¹²C in the p3/2–p1/2 shell model with a surface delta force, spin 2

¹²C is modelled as four protons and four neutrons outside an inert ⁴He core, in the finite basis of the orbits 0p3/2 and 0p1/2 at ε = 0 and 3 MeV. They interact only through the surface delta force −4πA δ(Ω₁₂), with all radial integrals set to 1 and A = 1.2 MeV. Bound E, the lowest of the 17 levels with spin I = 2.

After allowing for any numerical error, bounds are rounded outwards (lower ones down, upper ones up). Gaps come from the printed numbers, and each set of other percentages is rounded to sum to 100%, counting any unlisted rest.

Diagonal elements of the interaction V, in MeV:
p3/2–p3/2, J = 0…3: −2.40, −1.44, −0.48, −1.44
p3/2–p1/2, J = 1, 2: −2.40, −1.44 (T = 0) and 0, −0.96 (T = 1)
p1/2–p1/2, J = 0, 1: −1.20, −1.20
Between J = 0 pairs in p3/2, p1/2, V ≈ [−2.40, −1.70; −1.70, −1.20].

Average over all determinants of protons (p3/2)⁴, neutrons (p3/2)⁴. Pair counts times means of the unrounded V, isospin 0 then 1, are 10·(−1.440) + 18·(−0.800) for p3/2–p3/2. With Σε = 0, this centroid, taken without regard to spin, is −28.80.

H is the sum over 28 pairs of V + (ε₁ + ε₂)/7, whose lowest eigenvalues, with their (J, T), are at least −3.356 (0, 1), −3.330 (1, 0), −1.441 (3, 0) and −1.186 (2, 1). So E ≥ 28·(−3.356) ≥ −93.97. By Yang's bound one pair state holds at most 8·6/(2·12) = 2 pairs, so filling the multiplets gives E ≥ 6·(−3.356) + 6·(−3.330) + 14·(−1.441) + 2·(−1.186) ≥ −62.67.

Minimizing ⟨H⟩ over two-body density matrices that obey necessary conditions gives a lower bound. Coupled to good angular momentum, the matrix has 15 entries, with ⟨I²⟩ = 6 (which fixes the spin only on average). D, Q and G require ⟨O†O⟩ ≥ 0 for O = aa, a†a† and a†a, and T1 and T2 require ⟨O†O + OO†⟩ ≥ 0 for a†a†a† and a†a†a, in blocks labelled by the rank and isospin of O. Where a row's optimum clearly violates a block not yet imposed, one is named.
conditions | blocks, largest size | E ≥ | gap | violated eigenvalue | time
D | 6, 3 | −74.29 | 1262% | G(0, 1): −4.2 | 20 ms
DQ | 12, 3 | −31.45 | 72% | G(0, 1): −0.75 | 30 ms
DG | 14, 4 | −30.35 | 41% | Q(0, 1): −0.19 | 30 ms
DQG | 20, 4 | −29.45 | 16% | T2(1/2, 1/2): −0.086 | 30 ms
+T1 | 27, 5 | −29.45 | 16% | T2(1/2, 1/2): −0.086 | 40 ms
+T2 | 36, 17 | −29.18 | 8.9% | – | 90 ms
From above, diagonalization (29 states, 30 ms) gives −28.86. So −29.18 ≤ E ≤ −28.86 MeV, with the lower bound from the +T2 row, whose own certificate isn't printed. Gaps to that upper bound are shares of 3.60 MeV, the depth of V's lowest eigenvalue.

In the trial state, the DQG certificate's squares make up its gap of 0.59 MeV (G 92%, Q 8%). Of its 8 G blocks, these matter most. Listed, from unrounded values, are the lowest eigenvalue at the DQ optimum, the MeV lost if the block is dropped, its squares' value in the trial state, and the main transitions in its leading square.
block | eigenvalue | loss | value | transitions
(0, 1) | −0.75 | 0.85 | 0.14 | 85% p3/2→p3/2, 15% p1/2→p1/2
(1, 0) | −0.22 | 0.22 | 0.04 | 62% p1/2→p3/2, 18% p3/2→p3/2, 11% p1/2→p1/2
(2, 0) | 0.20 | 0.10 | 0.35 | 79% p1/2→p3/2, 21% p3/2→p1/2

The orbits' occupations (uncertified), and the number of pairs in the fullest J = 0 isotriplet:
optimum | p3/2 | p1/2 | pairs
DQ | 6.00 | 2.00 | 1.50
DQG | 6.63 | 1.37 | 2.73
+T1 | 6.63 | 1.37 | 2.73
+T2 | 6.63 | 1.37 | 2.52
diagonalization | 6.35 | 1.65 | 2.20

With ⟨H⟩ ≤ −28.86 added, the last rung proves that the lowest state has, on average, 6.10 to 7.08 nucleons in p3/2 and 0.92 to 1.90 in p1/2. So p3/2 holds at least 0.92 fewer than the 8 of simple filling.